Bound states of a waveguide dead end with one lead

· · A · · ·
· · B C · ·
D E F G H I
· · · · · ↓

A to I are unit squares. The arrow continues its row or column to infinity. With hard walls, bound the eigenvalues λₙ of −∇² below the continuum.

Bounds are rounded outwards (lower ones down, upper ones up). Gaps and binding energies come from the printed numbers.

The lead is 1 wide, so the continuum's edge is π² = 9.869604. Hersch's method gives each shared border its own number p, and adds p∫ψ² over that border to the energy on one side and −p∫ψ² on the other, which changes nothing in total. Each piece then separates into intervals with these Robin coefficients at their ends (∞ at walls), and λ₁ is at least the lowest piece's level. The table gives each interval's two coefficients and its ground state, with rounded constants and coordinates measured within the piece, and adds up the exact levels, each rounded down.

piece | x ends: ground state | y ends: ground state | level ≥
A | (∞, ∞): sin(πx) | (−2.4, ∞): sinh(2.36(1−y)) | 9.86 − 5.56 = 4.30
B | (∞, 0.3): sin(1.74x) | (−0.2, 2.4): sin(0.982(1−y) + 0.39) | 3.03 + 0.96 = 3.99
C | (−0.3, ∞): sin(1.35(1−x)) | (−0.1, ∞): sin(1.50(1−y)) | 1.82 + 2.26 = 4.08
D | (∞, −2.4): sinh(2.36x) | (∞, ∞): sin(πy) | −5.56 + 9.86 = 4.30
E | (2.4, −2.4): exp(2.4x) | (∞, ∞): sin(πy) | −5.76 + 9.86 = 4.10
F | (2.4, −0.1): sin(1.06x + 0.42) | (∞, 0.2): sin(1.69y) | 1.12 + 2.85 = 3.97
G | (0.1, 2.4): sin(1.19(1−x) + 0.46) | (∞, 0.1): sin(1.63y) | 1.42 + 2.66 = 4.08
H | (−2.4, 1.4): cosh(2.41(1−x) + 0.66) | (∞, ∞): sin(πy) | −5.81 + 9.86 = 4.05
I | (−1.4, ∞): sinh(1.14(1−x)) | (2.41, ∞): sin(2.37(1−y)) | −1.31 + 5.59 = 4.28

The lead at I, with p = −2.41, has π² − 2.41² ≥ 4.06. So λ₁ ≥ 3.97.

Cutting off a lead 1.5 widths down with a Robin wall of coefficient κ leaves a tail that costs at least its threshold minus κ². So λₙ is at least the smaller of that and the cut region's n-th level, which finite elements bound by Lehmann–Goerisch. The same functions, with tails that decay at the rate κ, give upper bounds. Binding is the edge minus the upper bound.

n | κ | lower | upper | binding/edge | gap/binding
1 | 2.356 | 4.31696 | 4.31699 | 56.3% | 0.00054%
2 | 0.9581 | 8.95122 | 8.95133 | 9.30% | 0.012%
3 | 0.4961 | 9.62313 | 9.62329 | 2.50% | 0.065%

Neumann cuts at the arrows' tails leave level 4 at or above 9.903, so exactly three levels lie below the edge. The maps give the trial probabilities in percent (uncertified), with the sign of ψ, or ± where both signs matter.

n = 1, with under 1% in the lead:
 ·  ·  1  ·  ·  ·
 ·  · 26 22  ·  ·
<1  1 25 24  1 <1

n = 2, with 12% in the lead:
  ·   ·  −2   ·   ·   ·
  ·   · −10  ±2   ·   ·
 <1  −2  −5 +19 +23 +25

n = 3, with 27% in the lead:
  ·   ·  +2   ·   ·   ·
  ·   ·  +9  −5   ·   ·
 +1  +6  +8 −18  ±4 +20